Frustrated array of π junctions on the kagome bilayer: moment bootstrap

On the infinite kagome bilayer (one layer directly above the other), each site has a phase θ and an integer charge n = −i∂/∂θ. A site has 4 in-plane bonds and 1 interlayer bond. With θ_ij = θ_i − θ_j,
H = ½ Σ n_i² + (2/3) Σ_in-plane cos θ_ij + (2/3) Σ_interlayer cos θ_ij.
Bound the ground-state energy per site, e.

Bounds and proved ranges are rounded outwards (lower ends down, upper ends up). Gaps come from the rounded bounds.

A first lower bound is an uncertainty relation. Let C + iS = −(2/3) Σ_in-plane exp i(θ − θ_j) − (2/3) exp i(θ − θ_interlayer) around a site, so that C² + S² ≤ 100/9. For A = n − i(1/3)S, A†A ≥ 0 reads n² ≥ (1/3)C − (1/9)S². A site's energy is at least ½n² − ½C ≥ (1/18)C² − (1/3)C − 50/81, so e ≥ −181/162.

Trial states give the upper bounds −0.360 from a mean-field product with |⟨exp iθ⟩| = 0.80; −0.368 from a product of clusters of 3 sites.

The bootstrap works with the moments of a large periodic lattice's ground state, which stays a ground state when averaged over the space group, complex conjugation, the global phase and (θ, n) → (−θ, −n). Let 1 be a neighbour of site 0 across an in-plane bond and 2 be a neighbour across an interlayer bond, with a prime for another such neighbour, and average over the choices. Products are Weyl-ordered. Then
e = ½⟨n²⟩ + (4/3)⟨cos(θ₀ − θ₁)⟩ + (1/3)⟨cos(θ₀ − θ₂)⟩.
Minimizing this under constraints that the ground state obeys gives a lower bound. For any operators O, the matrix ⟨O†O′⟩ is positive (positivity), and ⟨[H, O]⟩ = 0 (stationarity). As no O can lower the energy, the matrix G(O, O′) = ½⟨O†[H, O′] + O′†[H, O]⟩ is positive too (stability). For example,
⟨[H, n₀ exp i(θ₀ − θ₁)]⟩ = 1/3 + ⟨cos(θ₁ − θ₁′)⟩ + (1/3)⟨cos(θ₁ − θ₂)⟩ − ⟨n₀n₁ cos(θ₀ − θ₁)⟩ + ⟨n₀² cos(θ₀ − θ₁)⟩ − (1/3)⟨cos(2θ₀ − 2θ₁)⟩ − ⟨cos(2θ₀ − θ₁ − θ₁′)⟩ − (1/3)⟨cos(2θ₀ − θ₁ − θ₂)⟩ = 0
⟨[H, n₀ exp i(θ₀ − θ₂)]⟩ = 1/3 + (4/3)⟨cos(θ₁ − θ₂)⟩ − ⟨n₀n₂ cos(θ₀ − θ₂)⟩ + ⟨n₀² cos(θ₀ − θ₂)⟩ − (1/3)⟨cos(2θ₀ − 2θ₂)⟩ − (4/3)⟨cos(2θ₀ − θ₁ − θ₂)⟩ = 0
G(n, n) = −(4/3)⟨cos(θ₀ − θ₁)⟩ − (1/3)⟨cos(θ₀ − θ₂)⟩
G(exp(iθ), exp(iθ)) = 1/2
G(n exp(iθ), n exp(iθ)) = 1/8 + (3/2)⟨n²⟩ − (4/3)⟨cos(θ₀ − θ₁)⟩ − (1/3)⟨cos(θ₀ − θ₂)⟩
G(exp(iθ), n exp(iθ)) = 1/4 + ⟨n²⟩

The first rung is positivity for the operators 1, n₀, and n_j and exp ±iθ_0j for the 5 neighbours j of site 0. Later rungs add stationarity and stability, which grow with the moments in use, and these groups of operators (not counting any that the first rung has):
phases (18 operators): exp iθ within two steps
far (48 operators): n and exp iθ_ij on bonds with an end within one step
two-step (44 operators): exp iθ_ik for two-step paths ijk that contain site 0
doubles (70 operators): exp 2iθ_ij on bonds at site 0, and exp ±i(θ_ji + θ_jk) for paths ijk that contain site 0
kicks (32 operators): exp iθ_i times 1, n_i, n_j or exp iθ_ij on the same bonds
currents (20 operators): n_i exp ±iθ_ij there
Each dual certificate is checked in interval arithmetic. Its residual is controlled by a priori bounds from ⟨n²⟩ ≤ 3.4, which holds because e is at most the energy of n = 0.

Each row keeps the earlier constraints. Where there was a choice, the first column shows the gap that each candidate would leave, and the best was taken. Gaps to −0.368 are relative to the best trial state's gain over the state n = 0, which is 0.368.
gap if added | added | moments | largest matrix | e ≥ | gap | seconds (other candidates excluded)
– | first rung | 17 | 17 | −0.585 | 59% | 0.02
phases 59%, far 55%, two-step 42%, doubles 36%, kicks 35%, currents 35%, stationarity 59%, stability 59% | kicks | 55 | 32 | −0.495 | 35% | 0.04
phases 33%, far 31%, two-step 31%, doubles 31%, currents 35%, stationarity 34%, stability 34% | doubles | 308 | 87 | −0.482 | 31% | 0.3
phases 30%, far 30%, two-step 27%, currents 26%, stationarity 30%, stability 30% | currents | 325 | 107 | −0.464 | 26% | 0.4
phases 25%, far 23%, two-step 22%, stationarity 26%, stability 25% | two-step | 599 | 151 | −0.449 | 22% | 1
phases 22%, far 21%, stationarity 22%, stability 21% | far | 861 | 195 | −0.445 | 21% | 3
phases 21%, stationarity 20%, stability 20% | stationarity | 861 | 195 | −0.443 | 20% | 3
phases 20%, stability 20% | stability | 1573 | 195 | −0.440 | 20% | 10
– | phases | 1600 | 195 | −0.440 | 20% | 11
The last rung has 108 stationarity equations. Its gap is 23% without currents, 22% without doubles, 21% without far, 21% without two-step and still 20% without any one of stationarity, stability, kicks or phases.

Some optimal moments of the first and last rungs follow. They are uncertified, and quantities at an optimum use their unrounded values. Extremizing a moment on the last rung, with the energy held below the best trial state's, proves a range for it. A dash marks a first-rung moment that isn't in e, or a range that wasn't calculated.
moment | first rung | last rung | proved range
⟨n²⟩ | 0.32 | 0.47 | 0.29 to 0.66
⟨cos(θ₀ − θ₁)⟩ | −0.39 | −0.34 | −0.36 to −0.25
⟨cos(θ₀ − θ₂)⟩ | −0.68 | −0.67 | −0.71 to −0.36
⟨n₀n₁⟩ | – | −0.059 | –
⟨cos(2θ₀ − 2θ₁)⟩ | – | −0.093 | –
At the last optimum, G(exp(iθ), n exp(iθ))² ≤ G(exp(iθ), exp(iθ)) G(n exp(iθ), n exp(iθ)) reads 0.720² ≤ 0.500 × 1.50. In all, −0.440 ≤ e ≤ −0.368. Fitted to the last rung's moments, the operator A ≈ n₀ + 0.39i Σ_in-plane sin θ_0j + 0.6i Σ_interlayer sin θ_0j + 0.041i Σ_in-plane sin 2θ_0j + 0.11i Σ_interlayer sin 2θ_0j has ⟨A†A⟩ = 0.014 before rounding, against 0.47 for its first term alone, so its square is a nearly tight constraint.

With kicks, doubles, currents, two-step and far added, at other Josephson couplings:
factor | e ≥ | trial state's e | ⟨n²⟩
1/4 | −0.038 | −0.011 | 0.002 to 0.25
1/2 | −0.145 | −0.083 | 0.03 to 0.55
2 | −1.164 | −1.074 | 0.37 to 1.23
4 | −2.77 | −2.66 | 0.67 to 1.76